Frustrated array of π junctions on the hexagonal close-packed lattice: moment bootstrap

On the infinite hexagonal close-packed lattice, each site has a phase θ and an integer charge n = −i∂/∂θ. A site has 6 in-plane bonds and 6 interlayer bonds. With θ_ij = θ_i − θ_j,
H = ½ Σ n_i² + Σ_in-plane cos θ_ij + ½ Σ_interlayer cos θ_ij.
Bound the ground-state energy per site, e.

Bounds and proved ranges are rounded outwards (lower ends down, upper ends up). Gaps come from the rounded bounds.

A first lower bound is an uncertainty relation. Let C + iS = −Σ_in-plane exp i(θ − θ_j) − ½ Σ_interlayer exp i(θ − θ_j) around a site, so that C² + S² ≤ 81. For A = n − i(0.2)S, A†A ≥ 0 reads n² ≥ 0.2C − 0.04S². A site's energy is at least ½n² − ½C ≥ 0.02C² − 0.4C − 1.62, so e ≥ −3.62.

Trial states give the upper bounds −0.700 from a mean-field product with |⟨exp iθ⟩| = 0.84; −0.723 from a product of clusters of 4 sites.

The bootstrap works with the moments of a large periodic lattice's ground state, which stays a ground state when averaged over the space group, complex conjugation, the global phase and (θ, n) → (−θ, −n). Let 1 be a neighbour of site 0 across an in-plane bond and 2 be a neighbour across an interlayer bond, with a prime for another such neighbour, and average over the choices. Products are Weyl-ordered. Then
e = ½⟨n²⟩ + 3⟨cos(θ₀ − θ₁)⟩ + (3/2)⟨cos(θ₀ − θ₂)⟩.
Minimizing this under constraints that the ground state obeys gives a lower bound. For any operators O, the matrix ⟨O†O′⟩ is positive (positivity), and ⟨[H, O]⟩ = 0 (stationarity). As no O can lower the energy, the matrix G(O, O′) = ½⟨O†[H, O′] + O′†[H, O]⟩ is positive too (stability). For example,
⟨[H, n₀ exp i(θ₀ − θ₁)]⟩ = 1/2 + (5/2)⟨cos(θ₁ − θ₁′)⟩ + (3/2)⟨cos(θ₁ − θ₂)⟩ − ⟨n₀n₁ cos(θ₀ − θ₁)⟩ + ⟨n₀² cos(θ₀ − θ₁)⟩ − ½⟨cos(2θ₀ − 2θ₁)⟩ − (5/2)⟨cos(2θ₀ − θ₁ − θ₁′)⟩ − (3/2)⟨cos(2θ₀ − θ₁ − θ₂)⟩ = 0
⟨[H, n₀ exp i(θ₀ − θ₂)]⟩ = 1/4 + 3⟨cos(θ₁ − θ₂)⟩ + (5/4)⟨cos(θ₂ − θ₂′)⟩ − ⟨n₀n₂ cos(θ₀ − θ₂)⟩ + ⟨n₀² cos(θ₀ − θ₂)⟩ − ¼⟨cos(2θ₀ − 2θ₂)⟩ − 3⟨cos(2θ₀ − θ₁ − θ₂)⟩ − (5/4)⟨cos(2θ₀ − θ₂ − θ₂′)⟩ = 0
G(n, n) = −3⟨cos(θ₀ − θ₁)⟩ − (3/2)⟨cos(θ₀ − θ₂)⟩
G(exp(iθ), exp(iθ)) = 1/2
G(n exp(iθ), n exp(iθ)) = 1/8 + (3/2)⟨n²⟩ − 3⟨cos(θ₀ − θ₁)⟩ − (3/2)⟨cos(θ₀ − θ₂)⟩
G(exp(iθ), n exp(iθ)) = 1/4 + ⟨n²⟩

The first rung is positivity for the operators 1, n₀, and n_j and exp ±iθ_0j for the 12 neighbours j of site 0. Later rungs add stationarity and stability, which grow with the moments in use, and these groups of operators (not counting any that the first rung has):
phases (13 operators): exp iθ within one step
doubles (24 operators): exp 2iθ_ij on bonds at site 0
kicks (74 operators): exp iθ_i times 1, n_i, n_j or exp iθ_ij on the same bonds
currents (48 operators): n_i exp ±iθ_ij there
Each dual certificate is checked in interval arithmetic. Its residual is controlled by a priori bounds from ⟨n²⟩ ≤ 9.0, which holds because e is at most the energy of n = 0.

Each row keeps the earlier constraints. Where there was a choice, the first column shows the gap that each candidate would leave, and the best was taken. Gaps to −0.723 are relative to the best trial state's gain over the state n = 0, which is 0.723.
gap if added | added | moments | largest matrix | e ≥ | gap | seconds (other candidates excluded)
– | first rung | 29 | 38 | −1.150 | 59% | 0.02
phases 59%, doubles 59%, kicks 37%, currents 37%, stationarity 59%, stability 59% | kicks | 112 | 74 | −0.988 | 37% | 0.1
phases 37%, doubles 37%, currents 37%, stationarity 37%, stability 37% | stationarity | 112 | 74 | −0.987 | 37% | 0.1
phases 37%, doubles 37%, currents 36%, stability 36% | stability | 841 | 74 | −0.981 | 36% | 2
phases 36%, doubles 35%, currents 34% | currents | 841 | 86 | −0.968 | 34% | 3
phases 34%, doubles 33% | doubles | 1179 | 110 | −0.963 | 33% | 12
– | phases | 1179 | 110 | −0.963 | 33% | 12
The last rung has 106 stationarity equations. Its gap is 35% without stability, 35% without currents, 35% without stationarity, 34% without kicks, 34% without doubles and still 33% without phases.

Some optimal moments of the first and last rungs follow. They are uncertified, and quantities at an optimum use their unrounded values. Extremizing a moment on the last rung, with the energy held below the best trial state's, proves a range for it. A dash marks a first-rung moment that isn't in e, or a range that wasn't calculated.
moment | first rung | last rung | proved range
⟨n²⟩ | 0.40 | 0.59 | 0.32 to 0.90
⟨cos(θ₀ − θ₁)⟩ | −0.36 | −0.35 | −0.40 to −0.16
⟨cos(θ₀ − θ₂)⟩ | −0.17 | −0.14 | −0.33 to 0.08
⟨n₀n₁⟩ | – | −0.084 | –
⟨cos(2θ₀ − 2θ₁)⟩ | – | 0.240 | –
At the last optimum, G(exp(iθ), n exp(iθ))² ≤ G(exp(iθ), exp(iθ)) G(n exp(iθ), n exp(iθ)) reads 0.838² ≤ 0.500 × 2.26. In all, −0.963 ≤ e ≤ −0.723. Fitted to the last rung's moments, the operator A ≈ n₀ + 0.46i Σ_in-plane sin θ_0j + 0.21i Σ_interlayer sin θ_0j − 0.015i Σ_in-plane sin 2θ_0j − 0.0052i Σ_interlayer sin 2θ_0j has ⟨A†A⟩ = 0.00012 before rounding, against 0.59 for its first term alone, so its square is a nearly tight constraint.

With kicks, stationarity, stability, currents and doubles added, at other Josephson couplings:
factor | e ≥ | trial state's e | ⟨n²⟩
1/4 | −0.126 | −0.037 | 0.05 to 0.47
1/2 | −0.38 | −0.22 | 0.13 to 0.66
2 | −2.28 | −1.86 | 0.60 to 1.25
4 | −5.08 | −4.35 | 0.99 to 1.76